The ground-state spin of Ni₉Cr₄ as a 13-site fragment of the kagome lattice

Sites 1, 2, 4, 5, 7, 10, 11, 12, 13 are Ni²⁺ (s = 1); sites 3, 6, 8, 9 are Cr³⁺ (s = 3/2). H = Σ J Sᵢ·Sⱼ over 17 bonds (model values, cm⁻¹):
J = 20 on 2–3, 3–4, 4–6, 5–6, 5–9, 6–7, 7–8, 8–10, 9–11, 9–12
J = 10 on 1–2, 2–4, 4–7, 7–10, 10–13, 11–12
J = 4 on 6–9
Without diagonalizing, which total spin from 0 to 15 has the least energy E(S)? M is the total Sᶻ.

Bounds are rounded outwards (lower ones down, upper ones up) unless marked “about”. Differences and the percentage come from the printed bounds.

Lieb–Mattis fails on the loop 2–3–4–2, with its 3 antiferromagnetic bonds. A best collinear state turns 2, 4, 5, 7, 10, 11, 12 down and frustrates 2–4, 4–7, 6–9, 7–10, 11–12, for an energy −369 + 2×49 = −271 and |M| = 1. A matrix-product state certifies E(1) ≤ −377.11. Any sector with a lower bound above that is out.

Split H − 41M into solvable pieces, whose minima add up to a lower bound. S(A) sums the spins on the sites A, and a ⊗ b → c gives the sizes of two spins and of their sum. M′ is a piece's own M:
  2 S₁·S₂ − 3M′ is least at 1 ⊗ 1 → 1: 2×(−1) − 3×1 = −5; likewise S₁₀·S₁₃
  2 S₃·S₄ − 3M′ is least at 3/2 ⊗ 1 → 1/2: 2×(−2.5) − 3×(1/2) = −6.5; likewise S₇·S₈
  2 S₄·S₆ − 3M′ is least at 1 ⊗ 3/2 → 1/2: 2×(−2.5) − 3×(1/2) = −6.5; likewise S₆·S₇
  −2 S₄·S₇ is least at 1 ⊗ 1 → 2: 2×(−1) = −2
  10 S₅·S₆ − 15M′ is least at 1 ⊗ 3/2 → 1/2: 10×(−2.5) − 15×(1/2) = −32.5
  8 S₂·S(1,3) − 20M′ is least at 1 ⊗ 5/2 → 3/2: 8×(−3.5) − 20×(3/2) = −58; likewise S₁₀·S(8,13)
  2 S₃·S(2,4) − 3M′ is least at 3/2 ⊗ 2 → 1/2: 2×(−4.5) − 3×(1/2) = −10.5; likewise S₈·S(7,10)
  6 S₄·S(3,6) is least at 1 ⊗ 3 → 2: 6×(−4) = −24; likewise S₇·S(6,8)
  6 S₅·S(6,9) is least at 1 ⊗ 3 → 2: 6×(−4) = −24
  10 S₉·S(5,11,12) − 23M′ is least at 3/2 ⊗ 3 → 3/2: 10×(−6) − 23×(3/2) = −94.5
  5 S(2,3,4)² − 15M′ is least at spin 1/2: 5×0.75 − 15×(1/2) = −3.75; likewise S(7,8,10)²
  6 S(4,6,7)² − 17M′ is least at spin 1/2: 6×0.75 − 17×(1/2) = −4
  2 S(5,6,9)² − 3M′ is least at spin 0: 2×0 − 3×0 = 0
  5 S(9,11,12)² − 15M′ is least at spin 1/2: 5×0.75 − 15×(1/2) = −3.75
Bonds in several pieces get their full J: 8 + 2 = 10 on 1–2; 10 + 8 + 2 = 20 on 2–3; 10 + 6 + 2×2 = 20 on 3–4; 12 + 6 + 2 = 20 on 4–6; 12 − 2 = 10 on 4–7; 10 + 6 + 4 = 20 on 5–6, 5–9; 2×10 = 20 on 9–11 (and bonds equivalent by symmetry). The pieces' fields total 20 + 3 = 23 on 1, 13; 20 + 15 + 2×3 = 41 on 2, 3, 8, 10; 17 + 15 + 3×3 = 41 on 4, 6, 7; 23 + 15 + 3 = 41 on 5, 9; 23 + 15 = 38 on 11, 12. The field missing on single spins costs at most 2×18×1 + 2×3×1 = 42. Subtract the squares' s(s+1) terms, 181.75. The sum is −2×5 − 2×6.5 − 2×6.5 − 2 − 32.5 − 2×58 − 2×10.5 − 2×24 − 24 − 94.5 − 2×3.75 − 4 − 3.75 − 42 − 181.75 = −613, so at M = S, E(S) ≥ −613 + 41S. That reaches −377.11 at S ≈ 5.75, and excludes S ≥ 6.

A moment bound minimizes ⟨H⟩ requiring only ⟨O†O⟩ ≥ 0 for spin polynomials O of a given degree (at degree 3, scalars and vectors on connected sites), and that S² acts as S(S+1) in the moments used. Optimality adds two facts about a sector's lowest state: ⟨[H, Sᵢ·Sⱼ×Sₖ]⟩ = 0, and ⟨[O, [H, O]]⟩ ≥ 0 for O = Σ c Sᵢ·Sⱼ. Certified bounds on E(S) (costs are for S = 1), with a dash where one wasn't run:
S | multiplets | degree 1 (39 moments, <0.1 s) ≥ | degree 2 (1263, 2 s) ≥ | + optimality (1263, 3 s) ≥ | + degree 3 (3090, 14 s) ≥ | trial ≤
0 | 25,018 | −489.98 | −379.60 | −378.64 | −376.02 | −374.79
1 | 69,156 | −491.73 | −381.14 | −380.28 | −377.84 | −377.11
2 | 97,780 | −488.89 | −379.63 | −378.61 | −375.92 | −374.63
3 | 106,750 | −483.67 | −374.58 | – | – | –
4 | 98,136 | −474.22 | −359.64 | – | – | –
5 | 78,356 | −457.73 | −333.58 | – | – | –
The spins not listed are already excluded.

Degree 1 removes none; degree 2 removes S = 3, 4 and 5; optimality removes none; degree 3 removes S = 0 and 2. E(1) is enclosed to 0.73 cm⁻¹ (0.19% of 377.11). So the ground state has S = 1, as the collinear state suggests. The lowest level of another spin lies between −376.02 + 377.11 = 1.09 and −374.79 + 377.84 = 3.05 cm⁻¹ higher. In H − hM, no higher spin crosses before h = −375.92 + 377.11 = 1.19 cm⁻¹, about 1.3 T at g = 2 (0.9337 cm⁻¹ per tesla).

Uncertified mean ⟨Sᶻᵢ⟩ at M = S = 1 in the last relaxation (trial state in brackets): 0.66 (0.66) on {1,13}, −0.36 (−0.37) on {2,10}, 0.57 (0.60) on {3,8}, −0.32 (−0.33) on {4,7}, −0.34 (−0.35) on {5}, 0.52 (0.54) on {6}, 0.41 (0.42) on {9}, −0.35 (−0.36) on {11,12}. Over all sites they add up to M, apart from rounding.